Density-matrix bounds for triplet Ga₂ as its bond stretches, (6e, 8o)

The bond length is set to r = 2.1, 2.44, 2.9, 3.5, 4.1, 4.9 and 6.1 Å. At each point H is the Coulomb Hamiltonian of 6 electrons in the 8 natural orbitals of a ³B₁g CASSCF/cc-pVDZ solution, with 28 inner orbitals (7 ag, 1 b₁g, 3 b₂g, 3 b₃g, 1 au, 7 b₁u, 3 b₂u, 3 b₃u) kept full. This finite model is defined by its integrals in double precision, and its lower bounds say nothing about the continuum.

Orbitals at 2.44 Å (D2h labels; main atomic weights):
1 (ag): σ; Ga 4s 89%, Ga 4p 10%
2 (b₁u): σ*; Ga 4s 75%, Ga 4p 24%
3 (b₂u), 4 (b₃u): π; Ga 4p 99%
5 (ag): σ; Ga 4p 87%, Ga 4s 10%
6 (b₂g), 7 (b₃g): π*; Ga 4p 99%
8 (b₁u): σ*; Ga 4p 72%, Ga 4s 22%

E(r) is H's lowest triplet eigenvalue, in millihartree (mEh) from −3846.390 hartree. The correlation energy will mean its depth below Φ, the high-spin determinant of these orbitals with most weight in that state. How do the lower bounds hold up along this path, and what do they prove about its shape?

Energy bounds are rounded outwards (lower ones down, upper ones up). The gaps and percentages that follow come from the printed numbers.

⟨H⟩ is linear in the one- and two-electron density matrices (the moments), so its minimum under conditions that every state obeys is a lower bound, here certified in interval arithmetic. The minimizing moments are called the optimum. With annihilators a, occupations n = a†a and their total N, ⟨B†B⟩ ≥ 0 for any linear combination B of monomials aa (D), a†a† (Q) or a†a (G). For aaa (T1) or a†aa (T2), the three-electron terms cancel in ⟨B†B + BB†⟩ ≥ 0. With S_z = S = 1, the sum rules are ⟨X(N↑ − 4)⟩ = ⟨X(N↓ − 2)⟩ = ⟨XS₊⟩ = 0 for X = 1 or a†a.

Full CI gives the trial state Ψ (³B₁g), which is numerically exact, so the gaps below are the lower bounds' own slack.
r | natural occupations | weight of Φ | correlation energy | E ≤
2.1 Å | 1.97 1.85 0.98 0.98 0.12 0.04 0.04 0.01 | 0.89 | 67.5 | −37.770
2.44 Å | 1.96 1.87 0.98 0.98 0.10 0.05 0.05 0.02 | 0.89 | 66.2 | −66.536
2.9 Å | 1.95 1.89 0.96 0.96 0.08 0.07 0.07 0.02 | 0.88 | 64.4 | −58.378
3.5 Å | 1.94 1.92 0.86 0.86 0.17 0.17 0.06 0.03 | 0.79 | 68.9 | −39.689
4.1 Å | 1.94 1.93 0.71 0.71 0.31 0.31 0.04 0.04 | 0.66 | 82.7 | −31.387
4.9 Å | 1.93 1.93 0.60 0.60 0.43 0.43 0.04 0.04 | 0.55 | 101 | −28.372
6.1 Å | 1.93 1.93 0.53 0.53 0.49 0.49 0.04 0.04 | 0.49 | 118 | −27.642
At 4.9 Å and 6.1 Å, Φ is a poor reference. It may lie well above the Hartree–Fock determinant, which would make the relative gaps there look smaller.

Lower bounds, with each gap as a share of the correlation energy:
r | DQ | DQG | DQG+T1 | DQG+T1+T2
2.1 Å | −289 (372%) | −50.04 (18%) | −45.52 (11%) | −38.313 (0.80%)
2.44 Å | −373 (463%) | −80.94 (22%) | −75.78 (14%) | −67.320 (1.2%)
2.9 Å | −448 (605%) | −75.08 (26%) | −69.30 (17%) | −59.403 (1.6%)
3.5 Å | −545 (733%) | −52.02 (18%) | −47.60 (11%) | −40.375 (1.0%)
4.1 Å | −627 (720%) | −37.96 (7.9%) | −35.31 (4.7%) | −31.578 (0.23%)
4.9 Å | −712 (677%) | −32.14 (3.7%) | −30.63 (2.2%) | −28.413 (0.041%)
6.1 Å | −810 (663%) | −30.60 (2.5%) | −29.417 (1.5%) | −27.653 (0.0093%)
mean seconds | 0.1 | 0.2 | 0.4 | 2.9

Next is the DQG optimum, uncertified. An eigenvalue is the least value of a condition's mean square over B with coefficients of norm 1 (– if above −10⁻⁵). At 2.44 Å, 2.9 Å, 3.5 Å, 4.1 Å, 4.9 Å and 6.1 Å another triplet is so close that the optimum may resemble a mixture of states.
r | DQG gap | largest difference from Ψ's occupations | T1 eigenvalue | T2 eigenvalue | gap closed by T1
2.1 Å | 12.27 | 0.050 | −0.014 | −0.022 | 37%
2.44 Å | 14.404 | 0.10 | −0.015 | −0.027 | 36%
2.9 Å | 16.702 | 0.23 | −0.018 | −0.032 | 35%
3.5 Å | 12.331 | 0.12 | −0.025 | −0.038 | 36%
4.1 Å | 6.573 | 0.034 | −0.016 | −0.032 | 40%
4.9 Å | 3.768 | 0.018 | −0.012 | −0.022 | 40%
6.1 Å | 2.958 | 0.015 | −0.011 | −0.023 | 40%

At 2.44 Å, Ψ has the leading weights |22110000⟩ 0.889, |20112000⟩ 0.026, |21101100⟩ 0.015 (digits are occupations of that point's natural orbitals, in order). The DQG optimum violates T2, for example on orbitals 1 [σ] and 2 [σ*]. For B = a†₁↓a₂↑a₁↑ (braces are anticommutators), {B†, B} = n₁↑(1−n₁↓)n₂↑ + (1−n₁↑)n₁↓(1−n₂↑) = n₁↓ − n₁↑n₁↓ + n₁↑n₂↑ − n₁↓n₂↑ has the mean 0.005 in Ψ, but −0.005 in that optimum. Alone, this inequality gives E ≥ −80.86, closing 0.6% of the gap.

That optimum also violates T1, for example on orbitals 1 [σ], 3 [π] and 7 [π*]. For B = a₇↑a₃↑a₁↓, {B†, B} = n₁↓n₃↑n₇↑ + (1−n₁↓)(1−n₃↑)(1−n₇↑) = 1 − n₁↓ − n₃↑ − n₇↑ + n₁↓n₃↑ + n₁↓n₇↑ + n₃↑n₇↑ has the mean 0.007 in Ψ, but −0.008 in that optimum. Alone, this inequality gives E ≥ −80.92, closing 0.1% of the gap.

At 2.9 Å, where the DQG gap is largest in mEh, Ψ has the leading weights |22110000⟩ 0.879, |22000110⟩ 0.029, |20112000⟩ 0.014. The DQG optimum violates T2, for example on orbitals 1 [σ] and 2 [σ*]. For B = a†₁↓a₂↑a₁↑, {B†, B} = n₁↑(1−n₁↓)n₂↑ + (1−n₁↑)n₁↓(1−n₂↑) = n₁↓ − n₁↑n₁↓ + n₁↑n₂↑ − n₁↓n₂↑ has the mean 0.004 in Ψ, but −0.006 in that optimum. Alone, this inequality gives E ≥ −75.01, closing 0.4% of the gap.

That optimum also violates T1, for example on orbitals 1 [σ], 3 [π] and 7 [π*]. For B = a₇↑a₃↑a₁↓, {B†, B} = n₁↓n₃↑n₇↑ + (1−n₁↓)(1−n₃↑)(1−n₇↑) = 1 − n₁↓ − n₃↑ − n₇↑ + n₁↓n₃↑ + n₁↓n₇↑ + n₃↑n₇↑ has the mean 0.008 in Ψ, but −0.009 in that optimum. Alone, this inequality gains next to nothing.

At 6.1 Å, Ψ has the leading weights |22110000⟩ 0.486, |22001100⟩ 0.449, |11110011⟩ 0.0098. The DQG optimum violates T1, for example on orbitals 1 [σ], 3, 4 [π] and 5, 6 [π*]. Take B₁ = a₅↑a₃↓a₁↑ and B₂ = a₆↑a₄↓a₁↑.
rounded mean of | Ψ | DQG
{B₁†, B₁} = n₁↑n₃↓n₅↑ + (1−n₁↑)(1−n₃↓)(1−n₅↑) = 1 − n₁↑ − n₃↓ − n₅↑ + n₁↑n₃↓ + n₁↑n₅↑ + n₃↓n₅↑ | 0.013 | 0.000
{B₂†, B₂} = n₁↑n₄↓n₆↑ + (1−n₁↑)(1−n₄↓)(1−n₆↑) | 0.013 | 0.000
{B₁†, B₂} = [n₁↑ + (1−n₁↑)]a†₃↓a†₅↑a₆↑a₄↓ = a†₃↓a†₅↑a₆↑a₄↓ | 0.000 | −0.006
In the last column B₁ has a mean square of about zero, which by Cauchy–Schwarz leaves no room for such a cross term. For B = B₁ + B₂, ⟨B†B + BB†⟩ = 0.000 + 0.000 − 2×0.006 = −0.012, against 0.026 in Ψ. Alone, this 2×2 block gains next to nothing.

One point's lower bound and another's upper bound enclose E(6.1 Å) − E(2.44 Å), which the trial energies put at 38.894.
conditions | at least | at most | width over that
DQG | −30.60 − (−66.536) = 35.936 | −27.642 − (−80.94) = 53.298 | 45%
DQG+T1 | −29.417 − (−66.536) = 37.119 | −27.642 − (−75.78) = 48.138 | 28%
DQG+T1+T2 | −27.653 − (−66.536) = 38.883 | −27.642 − (−67.320) = 39.678 | 2.0%
DQG+T1+T2 proves that 2.44 Å is the lowest of these points in this orbital space, whereas DQG+T1 cannot rule out 2.9 Å.